Onsager's bound for 10 line charges in a round harmonic trap

10 classical line charges (or point vortices) move in a plane: 2 of kind A (charge q = 2, stiffness s = 1) and 8 of kind B (charge q = 1, stiffness s = 8). A pair at distance r has the energy −qq′ ln r, and the trap gives each particle qsρ²/2, where ρ is its distance from the centre. Enclose the lowest energy E₀.

Bounds are rounded outwards (lower ones down, upper ones up). Percentage gaps come from the printed bounds.

Onsager's idea is to smear each charge over a disc of radius a. By Newton's theorem that can only lower the repulsions, and it adds the self-energy q²(1/8 − ½ ln a). The result is a charged fluid, whose energy is convex in its density, so it can't lie below the fluid's equilibrium.

The fluid. A layer that encloses the charge y balances at ρ² = y/s, and adds (y/2)(1 − ln(y/s)) per unit charge, whose integral is y²(3/8 − ¼ ln(y/s)). Stiffer kinds lie inside, with empty gaps between them.
kind | y | ρ | energy
B | 0 to 8 | 0 to 1 | 24.00
A | 8 to 12 | 2.828 to 3.464 | −26.19
The total is −2.19.

Smearing also raises a particle's trap energy by (1/4)qsa². The two costs are least at a² = q/s, when the disc has the fluid's density, and then total q²(3/8 − ½ ln a). The table uses the unrounded a.
kind | a | cost each | cost in all
A | 1.4142 | 0.80685 | 1.61
B | 0.3536 | 0.89486 | 7.16
Subtracting 8.77 gives E₀ ≥ −10.96.

The best of 300 numerical descents gives −10.96 ≤ E₀ ≤ −7.47. Its particles lie at these ρ:
kind | fluid | crystal | 2a | median distance to the nearest particle of any kind
A | 2.83–3.46 | 2 at 2.99 | 2.83 | 2.36
B | 0.00–1.00 | 1 at 0.002, 7 at 0.66–0.76 | 0.71 | 0.61

Overlapping discs account for 0.2% of the gap (uncertified, from unrounded values): 11 BB pairs within 0.71, the closest at 0.60. The rest is the smeared crystal's energy above the fluid's. Relative to Σq² = 16, the gap is 22%. Other shapes, each at its best size, do no better:
smearing | lower bound | gap
hollow rings | −11.74 | 27%
Gaussian clouds | −11.27 | 24%
discs of one radius, 0.485 | −13.98 | 41%